Bounds on the magnetization of the extended Hubbard model on the two-leg ladder at n = 1

Spin-½ electrons move on an infinite one-dimensional lattice with sites A and B in each cell. Each cell's bonds, with the far end's cell offset in brackets, are of two types:
  α (legs): A–A(1), B–B(1), with t = 1, V = 1
  β (rungs): A–B, with t = 0.7, V = 0.7
Each site has three bonds.

  H = Σ_bonds [−t T_ij + V q_i q_j] + Σ_sites (U/2) q_i²,

with T_ij = Σ_σ (c†_iσ c_jσ + h.c.) and q_i = n_i − 1. Here U = 12. There is n = 1 electron per site. Let m be twice the total Sᶻ per site, and e(m) the lowest energy per site at that m. How large can m be in a ground state, with and without a field term −b m?

Bounds are rounded outwards (lower ones down, upper ones up), and the lines' intercepts down; a tiny safety margin can shift even round values. Percentages come from the printed numbers, and the percentage of saturation is rounded up.

Lower bounds come from Anderson's argument. In a symmetry-averaged state equivalent terms have equal means, so one cell of H − 2bSᶻ has the same mean as any cluster operator h with the same total coefficient for each type of term. That mean is at least the lowest level of h over all particle numbers. All sites are equivalent. The coefficients are optimized on the sites A0 A1 B1 A2, and then on A0 B0 A1 B1 A2 B2 A3 B3, there with T_ij and S_i·S_j allowed on further pairs (S_i the spin at i), in 10 s a point. Sites are named by position, so B1 is site B of cell 1. Upper bounds are from matrix-product states of bond dimension up to 56. The gap between the two is given relative to the energy 0.2740 that the lowest trial state gains over uncorrelated sites, filled at random so as to minimize just the on-site terms. These have energy 0.

At m = 1/4, with sites numbered from 1 as listed, the coefficients on four sites, at b = 0.17, round to
  h = −2(T_12 + T_24)/2 − 0.7 T_23 + 1.87(q_1² + q_4²)/2 + 10.17 q_2² − 0.04 q_3² + 2(q_1 q_2 + q_2 q_4)/2 + 0.7 q_2 q_3 − 0.19(Sᶻ_1 + Sᶻ_4)/2 − 0.47 Sᶻ_2 − 0.02 Sᶻ_3.
With 0, 1, 2, … electrons the lowest levels are about 14.70, 1.38, −0.01, −0.786, −0.787, −0.786, −0.01, 1.38, 14.70. The proved minimum gives e ≥ [−0.7872 + 0.17 × 0.5]/2 = −0.3511. A separate certificate, not shown, has less rounded coefficients, and its own minimum over all particle numbers gives −0.3495.

At m = 3/4, the coefficients on four sites, at b = 0.57, round to
  h = −2(T_12 + T_24)/2 − 0.7 T_23 + 1.96(q_1² + q_4²)/2 + 9.84 q_2² + 0.2 q_3² + 2(q_1 q_2 + q_2 q_4)/2 + 0.7 q_2 q_3 − 0.88(Sᶻ_1 + Sᶻ_4)/2 − 1.14 Sᶻ_2 − 0.26 Sᶻ_3.
The levels are about 14.70, 1.37, 0.15, −0.87, −1.140, −0.87, 0.15, 1.37, 14.70. The proved minimum gives e ≥ [−1.1401 + 0.57 × 1.5]/2 ≥ −0.1426. A separate certificate with less rounded coefficients gives −0.1424.

The table's other lower bounds, including all those on 8 sites, come from separate certificates that are not shown. Unless stated otherwise, what follows uses the better lower bound in each row. Full polarization is m = 1. Each certificate holds at every m, as a line of slope b below e(m).
m | lower bound, 4 sites | lower bound, 8 sites | upper bound | gap | the better bound's line
0 | −0.3709 | −0.2996 | −0.2740 | 9.3% | −0.2996
1/4 | −0.3495 | −0.2698 | −0.2504 | 7.1% | −0.3193 + 0.198m
1/3 | −0.3327 | −0.2510 | −0.2347 | 5.9% | −0.3324 + 0.244m
1/2 | −0.2847 | −0.2054 | −0.1926 | 4.7% | −0.3709 + 0.331m
2/3 | −0.1898 | −0.1457 | −0.1383 | 2.7% | −0.3944 + 0.373m
3/4 | −0.1424 | −0.1141 | −0.1069 | 2.6% | −0.4561 + 0.456m
The fully polarized state is a single product state, with e(1) = 0 exactly.

Without a field, no line may lie above a trial energy at the ground state's m. Here the state with m = 0 reaches −0.2740, so m ≤ (−0.2740 + 0.3193)/0.198 ≤ 0.23. That is 23% of saturation at most. By convexity and spin reversal e(0) is the minimum, so full polarization costs at least 0.0000 + 0.2740 = 0.274 and at most 0.0000 + 0.2996 = 0.2996 per site. To beat the state with m = 3/4, saturation needs b ≥ (0.0000 + 0.1069)/0.25 ≥ 0.427.

In a field, m minimizes e − bm. A line a + sm and a trial value Φ of e − bm then require a + (s − b)m ≤ Φ.
  At b = 0.1 the state with m = 1/4 reaches −0.2754, so m ≤ (−0.2754 + 0.3324)/(0.244 − 0.1) ≤ 0.40.
  At b = 0.18 the state with m = 1/4 reaches −0.2954, so m ≤ (−0.2954 + 0.3709)/(0.331 − 0.18) ≤ 0.50.
  At b = 0.28 the state with m = 1/2 reaches −0.3326, so m ≥ (−0.3326 + 0.3193)/(0.198 − 0.28) ≥ 0.16 and m ≤ (−0.3326 + 0.3944)/(0.373 − 0.28) ≤ 0.67.
  At b = 0.36 the state with m = 2/3 reaches −0.3783, so m ≥ (−0.3783 + 0.3324)/(0.244 − 0.36) ≥ 0.39 and m ≤ (−0.3783 + 0.4561)/(0.456 − 0.36) ≤ 0.82.

Convexity also brackets the field that holds a given m between chords:
  m = 1/4: b ≥ (−0.2698 + 0.2740)/0.25 ≥ 0.01 and b ≤ (−0.1926 + 0.2698)/0.25 ≤ 0.31
  m = 1/3: b ≥ (−0.2510 + 0.2740)/(1/3) ≥ 0.06 and b ≤ (−0.1383 + 0.2510)/(1/3) ≤ 0.34
  m = 1/2: b ≥ (−0.2054 + 0.2504)/0.25 ≥ 0.18 and b ≤ (−0.1069 + 0.2054)/0.25 ≤ 0.40
  m = 2/3: b ≥ (−0.1457 + 0.1926)/(1/6) ≥ 0.28 and b ≤ (0.0000 + 0.1457)/(1/3) ≤ 0.44
  m = 3/4: b ≥ (−0.1141 + 0.1926)/0.25 ≥ 0.31 and b ≤ (0.0000 + 0.1141)/0.25 ≤ 0.46